Handy–Bessis bounds for a symmetric top in the potential cos³θ, with M = 1 and K = −1

A symmetric top, whose axis is at an angle θ to a field, has H = J² + V with V = cos³θ. Energies are in units of the rotational constant B, and leave out the constant (A − B)K². The angular momentum is M = 1 about the field and K = −1 about the axis, and J is not truncated. Bound the lowest level of this sector, E₀.

Bounds, including derived ones, are rounded outwards (lower ones down, upper ones up). Widths and widening factors come from the printed numbers, and keep two significant digits.

Let z = cos θ, with a prime for d/dz. The lowest state has no node, so μₜ = ∫zᵗ Gψ dz, with G = (1 − z), are the moments of a positive measure. For a test function Gh, (H − E)Gh = GR with
  R = (z² − 1)h″ + (4z + 2)h′ + (z³ + 2 − E)h.
At E = E₀, ∫GRψ dz = 0. Taking h = zᵗ gives
  μₜ₊₃ + [(t + 1)(t + 2) − E]μₜ + 2tμₜ₋₁ − t(t − 1)μₜ₋₂ = 0
With μ₀ = 1, in terms of E, μ₁ and μ₂,
  μ₃ = −2 + E
  μ₄ = −2 − 6μ₁ + Eμ₁
  μ₅ = 2 − 4μ₁ − 12μ₂ + Eμ₂
  μ₆ = 40 − 22E + E² + 6μ₁ − 6μ₂

Their Hankel matrix must be positive, also when weighted by 1 − z². For instance,
  μ₂μ₄ − μ₃² = −4 + 4E − E² − 2μ₂ − 6μ₁μ₂ + Eμ₁μ₂ ≥ 0
  μ₄μ₆ − μ₅² = −84 + 44E − 2E² − 236μ₁ + 172Eμ₁ − 28E²μ₁ + E³μ₁ + 60μ₂ − 4Eμ₂ − 52μ₁² + 6Eμ₁² − 60μ₁μ₂ + 2Eμ₁μ₂ − 144μ₂² + 24Eμ₂² − E²μ₂² ≥ 0
Where that fails, some h has R > 0, which the integral above forbids at E₀. At E = 1.2,
  h = −z + 7
  h′ = −1
  h″ = 0
  R = −z⁴ + 7z³ − 4.8z + 3.6
R is positive for −1 < z < 1. As h > 0 too, the local energy E + R/h exceeds E, and E₀ > 1.2 (Barta).
At E = 1.65,
  h = −z³ + z² − 1.6z + 16.5
  h′ = −3z² + 2z − 1.6
  h″ = −6z + 2
  R = −z⁶ + z⁵ − 1.6z⁴ − 1.85z³ + 4.35z² + 3.04z + 0.575
R is positive for −1 < z < 1, with minimum 0.087 at z ≈ −0.317. Also h > 0, so E₀ > 1.65.
At E = 2,
  h = z − 4
  h′ = 1
  h″ = 0
  R = z⁴ − 4z³ + 4z + 2
R is positive for −1 < z < 1, with minimum 0.55 at z ≈ −0.532. Here h < 0, so the local energy E + R/h is below E, and E₀ < 2.
At E = 1.69,
  h = z³ − 0.4z² + 1.7z − 13.4
  h′ = 3z² − 0.8z + 1.7
  h″ = 6z − 0.8
  R = z⁶ − 0.4z⁵ + 1.7z⁴ + 4.91z³ + 1.876z² − 0.273z + 0.046
R is positive for −1 < z < 1, with minimum 0.037 at z ≈ 0.0588. Here h < 0, so the local energy E + R/h is below E, and E₀ < 1.69.
The table has the best bounds found as more moments are used, each with an exactly checked h. Diagonalization guides the search for E. The interval's width is relative to the first excitation energy in this sector, E₁ − E₀ ≈ 4.11.

moments up to | matrix size | E₀ | width | seconds
z⁴ | 3 | [1.30, 1.88] | 0.14 | 0.02
z⁶ | 4 | [1.660, 1.688] | 0.0068 | 0.02
z⁸ | 5 | [1.6778, 1.67915] | 3.3×10⁻⁴ | 0.02
z¹⁰ | 6 | [1.678689, 1.678703] | 3.4×10⁻⁶ | 0.03
z¹² | 7 | [1.67869703, 1.67869719] | 3.9×10⁻⁸ | 0.03

With moments up to z⁶: leaving out the matrix weighted by 1 − z² widens the interval to [−12.7, 1.688], by a factor of 510.

Perturbation theory about the free top multiplies its lowest state by 1 + h₁ + h₂ + …, with
  h₁ = (−21z + 6z² − 10z³)/180
  h₂ = (−20961z + 51246z² − 19500z³ + 38625z⁴ − 7770z⁵ + 7000z⁶)/6804000
Its partial sums, of the terms as rounded, compare with the best bounds on E₀ as follows.

order | energy term | sum | (sum − nearer bound)/(E₁ − E₀)
0 and 1 | 1.7 | 1.700000000 | 0.0052
2 | ≈ −0.021224868 | 1.678775132 | 1.9×10⁻⁵
3 | ≈ −0.000142633 | 1.678632499 | −1.6×10⁻⁵
4 | ≈ 0.000064076 | 1.678696575 | −1.1×10⁻⁷
5 | ≈ 0.000001019 | 1.678697594 | 9.8×10⁻⁸
6 | ≈ −0.000000467 | 1.678697127 | inside the bounds

Let E* be the lowest level for M = 2. With test functions (1 − z)^(3/2) (1 + z)^(1/2) h,
  R = (z² − 1)h″ + (6z + 2)h′ + (z³ + 6 − E)h
  μₜ₊₃ + [(t + 2)(t + 3) − E]μₜ + 2tμₜ₋₁ − t(t − 1)μₜ₋₂ = 0
  μ₃ = −6 + E
  μ₄ = −2 − 12μ₁ + Eμ₁
  μ₅ = 2 − 4μ₁ − 20μ₂ + Eμ₂
At E = 5.836,
  h = −z³ + 0.6z² − 1.1z + 22.4
  h′ = −3z² + 1.2z − 1.1
  h″ = −6z + 1.2
  R = −z⁶ + 0.6z⁵ − 1.1z⁴ − 1.764z³ + 2.4984z² + 1.6196z + 0.2736
R is positive for −1 < z < 1, with minimum 0.046 at z ≈ −0.269. Also h > 0, so E* > 5.836.
At E = 6.04,
  h = z − 8
  h′ = 1
  h″ = 0
  R = z⁴ − 8z³ + 5.96z + 2.32
R is positive for −1 < z < 1, with minimum 0.40 at z ≈ −0.480. Here h < 0, so the local energy E + R/h is below E, and E* < 6.04.
Moments up to z¹² put E* in [5.85094410, 5.85094415], and E* − E₀ in [4.17224691, 4.17224712].